Three different atoms in a one-dimensional trap

Atoms A, B and C of masses 3, 1 and 4 move on a continuous line, each in a harmonic trap with ħ = ω = 1. Pairs repel by gδ(x − x′), with g(AB) = 10, g(AC) = 10 and g(BC) = 1. E is the second level of odd parity of the internal motion, without the centre of mass's ½.

Bounds are rounded outwards (lower ones down, upper ones up). Gaps come from the printed numbers.

In mass-scaled coordinates this is a plane oscillator, where a pair of reduced mass μ makes a δ line of strength γ = g√μ: 10√(3/4) = 8.6603 for AB, 10√(12/7) = 13.093 for AC and 1√(4/5) = 0.89443 for BC. Each ordering fills a wedge of angle φ, with cos²φ = (3/4) × (12/7)/3² = 1/7 (67.792°) for BAC, cos²φ = (3/4) × (4/5)/1² = 3/5 (39.232°) for ABC and cos²φ = (12/7) × (4/5)/4² = 3/35 (72.976°) for ACB. Free levels are 2, 2, 4, 4, 4, 4, 6, 6, …, and hard cores on all three pairs give 1 + 180°/67.792° in BAC, so 2 ≤ E ≤ 3.656.

In the free states with (1, 0) and (0, 1) quanta along and across AB, √π V = 8.6603 × [[1, 0], [0, 0]] + 13.093 × [[1/7, 0.3499], [0.3499, 6/7]] + 0.89443 × [[3/5, −0.4899], [−0.4899, 2/5]] ≈ [[11.067, 4.143], [4.143, 11.580]], with eigenvalues 7.173 and 15.474, so first order estimates 2 + 15.474/√π = 10.730, beyond even the hard-core value.

Weinstein weakens each line by letting it act on only n Hermite modes. With G their free resolvent, each negative eigenvalue of 1/γ + G(ε) is a level lifted above ε. Take ε = 3.38 and the mode x exp(−x²/2), which leaves 1.88 for the motion across. On one line G = Γ(−0.69)/2Γ(−0.19) = 0.3451. Between lines whose directions differ by θ, √π G = Σⱼ C(2j, j) 4⁻ʲ cos²ʲ⁻¹θ (cos²θ − 2j sin²θ)/(2j + 2 − ε):
AB and AC, θ = 67.792°: √(1/7) × [−1/1.38 − (11/14)/0.62 − (69/392)/2.62 − (25/784)/4.62 − 0.00535/6.62 + …], so the whole series gives G = −0.4408
AB and BC, θ = 39.232°: √(3/5) × [−1/1.38 − (1/10)/0.62 − (9/40)/2.62 − (81/400)/4.62 − (2457/16000)/6.62 + …], so G = −0.4664
AC and BC, θ = 180° − 72.976°: −√(3/35) × [−1/1.38 − (61/70)/0.62 − (45/392)/2.62 − (243/19600)/4.62 − 0.00124/6.62 + …], so G = 0.3596.
On AB, AC and BC, 1/γ + G = [[0.1155 + 0.3451, −0.4408, −0.4664], [−0.4408, 0.0764 + 0.3451, 0.3596], [−0.4664, 0.3596, 1.1180 + 0.3451]], with eigenvalues −0.0038, 0.521 and 1.83. Of two free levels under 3.38, one can stay, so E ≥ 3.38. At 3.43, [[0.517, −0.459, −0.463], [−0.459, 0.478, 0.376], [−0.463, 0.376, 1.520]] lifts zero of two, too few.

Rayleigh–Ritz with polynomials in each wedge's polar coordinates gives upper bounds. Gaps are relative to the shift from 2, about 1.49.
n | trial functions | lower | upper | gap | time
1 | hard cores | 3.38 | 3.66 | 19% | 0.15 s
2 | 18 | 3.486 | 3.524 | 2.6% | 0.17 s
4 | 60 | 3.49204 | 3.49266 | 0.042% | 0.18 s
8 | 126 | 3.492551 | 3.492627 | 0.0051% | 0.25 s
16 | 270 | 3.492615 | 3.492627 | 0.00081% | 0.49 s
32 | 432 | 3.4926246 | 3.4926264 | 0.00012% | 1.2 s
So 3.4926246 ≤ E ≤ 3.4926264. Eight modes give 3.024 without AB (whose trial ⟨V⟩ is 0.102), 3.151 without AC (whose trial ⟨V⟩ is 0.063) and 3.487 without BC (whose trial ⟨V⟩ is 0.005).

The same methods enclose the other low levels of this symmetry.
level | free | bounds (lower at n = 8) | all cores hard
lowest | 2 | [2.903415, 2.903494] | 1 + 180°/72.976° ≈ 3.467 in ACB
third | 4 | [4.410460, 4.410476] | 3 + 180°/72.976° ≈ 5.467 in ACB
fourth | 4 | [4.86417, 4.86444] | 1 + 180°/39.232° ≈ 5.588 in ABC
fifth | 4 | [5.45819, 5.45853] | 3 + 180°/67.792° ≈ 5.655 in BAC
sixth | 4 | [5.673209, 5.673211] | 1 + 360°/72.976° ≈ 5.933 in ACB

Scaling all couplings:
g(AB), g(AC), g(BC) | lower at n = 16 | upper
1, 1, 0.1 | 2.6217439 | 2.6217455
5, 5, 0.5 | 3.3257311 | 3.3257408
20, 20, 2 | 3.576295 | 3.576306
100, 100, 10 | 3.639713 | 3.639725